Slowest relaxation of a stirred mixture of 3 species

N particles react by
2A ⇌ A + B, k = 1 forward, 1 back
2A ⇌ B + C, k = 1 forward, 1 back
A + B ⇌ 2B, k = 1 forward, 1 back
A + C ⇌ 2B, k = 1 forward, 1 back
2B ⇌ 2C, k = 1 forward, 1 back
B + C ⇌ 2C, k = 1 forward, 1 back
at rates k·nn′/N, or k·n(n − 1)/N for like reactants. Bound the master equation's least nonzero decay rate Δ, over all compositions, as N → ∞.

All bounds are rounded outwards (lower ones down, upper ones up). The percentage width comes from the printed bounds.

Write dp/dt = −Hp/N. Detailed balance holds at A:B:C = 1:1:1, so H is similar to a sum of positive terms hᵢⱼ, one for each pair of particles. Two particles: H = [[4,−1,0,0,−1,0], [−2,2,0,−2,0,0], [0,0,1,−2,0,0], [0,−1,−1,6,0,−2], [−2,0,0,0,2,−2], [0,0,0,−2,−1,4]] on AA,AB,AC,BB,BC,CC. So a pair term has norm at most 7.803.

Upper bounds. The fractions obey a′ = −3a² − ac + 2b² + 2bc, b′ = 2a² + 2ac − 5b² − 2bc + 3c², c′ = a² − ac + 3b² − 3c². Near an equilibrium, linear observables are eigenfunctions up to an error of order 1/√N, so each nonzero eigenvalue x of the linearized dynamics is at least Δ. Its matrix is minus the Jacobian. For example, by composition A:B:C,
1:1:1 has [[7,−6,−1], [−6,12,−6], [−1,−6,7]]/3, x(3x − 8)(x − 6) = 0, so Δ ≤ 8/3.

Lower bounds. H² sums products of pair terms that coincide (≥ 0), share one particle (T) or are disjoint (R ≥ 0). If T + tR ≥ κH for n particles and some fixed t, averaging over the n-subsets of N particles gives T + tR(n − 3)/(N − 3) ≥ κH(N − 2)/(n − 2). For large N the left side is at most H², so Δ ≥ κ/(n − 2). For n = 3, κ is the least generalized eigenvalue away from the zero mode. On the class of connected states on which H acts:
AAA,AAB,AAC,ABB,ABC,ACC,BBB,BBC,BCC,CCC: H = [[12,−2,0,0,−1,0,0,0,0,0], [−6,8,0,−4,0,0,0,−2,0,0], [0,0,6,−2,−1,0,0,0,−2,0], [0,−4,−2,10,0,−2,−6,0,0,0], [−6,0,−2,0,5,−2,−6,−2,0,0], [0,0,0,−2,−1,6,0,−2,0,0], [0,0,0,−2,−1,0,18,0,−2,0], [0,−2,0,0,−1,−2,0,10,−2,−6], [0,0,−2,0,0,0,−6,−2,8,−6], [0,0,0,0,0,0,0,−2,−2,12]], T = [[102,−28,2,6,−11,0,6,6,0,0], [−84,60,4,−44,6,8,18,−24,2,12], [6,4,20,−18,−5,2,30,4,−16,6], [18,−44,−18,76,6,−12,−120,8,12,0], [−66,12,−10,12,24,−10,−96,−10,12,0], [0,8,2,−12,−5,18,18,−16,4,0], [6,6,10,−40,−16,6,222,2,−32,12], [18,−24,4,8,−5,−16,6,66,−16,−60], [0,2,−16,12,6,4,−96,−16,58,−72], [0,4,2,0,0,0,12,−20,−24,102]], κ = 1.538
So Δ ≥ 1.53.

Lower bounds on Δ as n grows. Knabe's version uses only the n-particle gap ε and the pair term's norm, and the other columns are κ/(n − 2):
n | largest matrix | gap ε of H ≥ | Knabe (ε − 7.803)/(n − 2) | t = 0 | t = 1 | t = 100 | seconds
3 | 10 | 4.29 | none | 1.53 | 1.53 | 1.53 | 0.02
4 | 15 | 7.46 | none | 1.82 | 2.09 | 2.647 | 0.03
5 | 21 | 10.2 | 0.799 | 2.01 | 2.28 | 2.6573 | 0.03
7 | 36 | 15.59 | 1.5574 | 2.19 | 2.43 | 2.6620 | 0.03
10 | 66 | 23.61 | 1.97 | 2.32 | 2.52 | 2.6640 | 0.05
15 | 136 | 36.96 | 2.24 | 2.40 | 2.577 | 2.6651 | 0.08
25 | 351 | 63.64 | 2.42 | 2.43 | 2.615 | 2.66580 | 0.7

So 2.66580 ≤ Δ ≤ 8/3, a width of 0.033% of the upper bound. A worst state (uncertified) at n = 25, t = 100 has mean composition 34:32:34%, against 33:33:33% (100% in all before rounding) for the best equilibrium above.